Three different atoms in a one-dimensional trap

Atoms A, B and C of masses 3, 2 and 1 move on a continuous line, each in a harmonic trap with ħ = ω = 1. Pairs repel by gδ(x − x′), with g(AB) = 3, g(AC) = 1 and g(BC) = 1. E is the lowest level of odd parity of the internal motion, without the centre of mass's ½.

Bounds are rounded outwards (lower ones down, upper ones up). Gaps come from the printed numbers.

In mass-scaled coordinates this is a plane oscillator, where a pair of reduced mass μ makes a δ line of strength γ = g√μ: 3√(6/5) = 3.2863 for AB, 1√(3/4) = 0.86603 for AC and 1√(2/3) = 0.81650 for BC. Each ordering fills a wedge of angle φ, with cos²φ = (6/5) × (3/4)/3² = 1/10 (71.57°) for BAC, cos²φ = (6/5) × (2/3)/2² = 1/5 (63.43°) for ABC and cos²φ = (3/4) × (2/3)/1² = 1/2 (45.00°) for ACB. Free levels are 2, 2, 4, 4, 4, 4, 6, 6, …, and hard cores on all three pairs give 1 + 180°/71.57° in BAC, so 2 ≤ E ≤ 3.516.

In the free states with (1, 0) and (0, 1) quanta along and across AB, √π V = 3.2863 × [[1, 0], [0, 0]] + 0.86603 × [[1/10, 3/10], [3/10, 9/10]] + 0.81650 × [[1/5, −2/5], [−2/5, 4/5]] ≈ [[3.536, −0.067], [−0.067, 1.433]], with eigenvalues 1.431 and 3.538, so first order estimates 2 + 1.431/√π = 2.807.

Weinstein weakens each line by letting it act on only n Hermite modes. With G their free resolvent, each negative eigenvalue of 1/γ + G(ε) is a level lifted above ε. Take ε = 2.62 and the mode x exp(−x²/2), which leaves 1.12 for the motion across. On one line G = Γ(−0.31)/2Γ(0.19) = −0.4373. Between lines whose directions differ by θ, √π G = Σⱼ C(2j, j) 4⁻ʲ cos²ʲ⁻¹θ (cos²θ − 2j sin²θ)/(2j + 2 − ε):
AB and AC, θ = 71.57°: √(1/10) × [−1/0.62 − (17/20)/1.38 − (21/160)/3.38 − (53/3200)/5.38 − 0.00194/7.38 + …], so the whole series gives G = −0.4052
AB and BC, θ = 63.43°: √(1/5) × [−1/0.62 − (7/10)/1.38 − (9/40)/3.38 − (23/400)/5.38 − (217/16000)/7.38 + …], so G = −0.5550
AC and BC, θ = 180° − 45.00°: −√(1/2) × [−1/0.62 − (1/4)/1.38 − (9/32)/3.38 − (25/128)/5.38 − (245/2048)/7.38 + …], so G = 0.7754.
On AB, AC and BC, 1/γ + G = [[0.3043 − 0.4373, −0.4052, −0.5550], [−0.4052, 1.1547 − 0.4373, 0.7754], [−0.5550, 0.7754, 1.2247 − 0.4373]], with eigenvalues −0.396, −0.0047 and 1.77. Of two free levels under 2.62, none can stay, so E ≥ 2.62. At 2.67, [[−0.056, −0.388, −0.530], [−0.388, 0.795, 0.731], [−0.530, 0.731, 0.865]] lifts one of two, too few.

Rayleigh–Ritz with polynomials in each wedge's polar coordinates gives upper bounds. Gaps are relative to the shift from 2, about 0.627.
n | trial functions | lower | upper | gap | time
1 | 6 | 2.621 | 2.703 | 13% | 0.12 s
2 | 18 | 2.6265 | 2.6279 | 0.22% | 0.14 s
4 | 60 | 2.627080 | 2.627154 | 0.012% | 0.17 s
8 | 126 | 2.627141 | 2.627153 | 0.0019% | 0.26 s
16 | 270 | 2.6271505 | 2.6271523 | 0.00029% | 0.50 s
32 | 432 | 2.62715196 | 2.62715227 | 4.9×10⁻⁵% | 1.3 s
So 2.62715196 ≤ E ≤ 2.62715227. Eight modes give 2.097 without AB (whose trial ⟨V⟩ is 0.006), 2.227 without AC (whose trial ⟨V⟩ is 0.278) and 2.284 without BC (whose trial ⟨V⟩ is 0.184).

The same methods enclose the other low levels of this symmetry.
level | free | bounds (lower at n = 8) | all cores hard
second | 2 | [2.905817, 2.905844] | 1 + 180°/63.43° ≈ 3.838 in ABC
third | 4 | [4.098048, 4.098050] | 1 + 180°/45.00° ≈ 5.000 in ACB
fourth | 4 | [4.564357, 4.564390] | 3 + 180°/71.57° ≈ 5.515 in BAC
fifth | 4 | [4.828152, 4.828240] | 3 + 180°/63.43° ≈ 5.838 in ABC
sixth | 4 | [5.027409, 5.027411] | 1 + 360°/71.57° ≈ 6.030 in BAC

Scaling all couplings:
g(AB), g(AC), g(BC) | lower at n = 16 | upper
0.3, 0.1, 0.1 | 2.0787242 | 2.0787243
1.5, 0.5, 0.5 | 2.3560323 | 2.3560328
6, 2, 2 | 2.9716408 | 2.9716458
30, 10, 10 | 3.403482 | 3.403494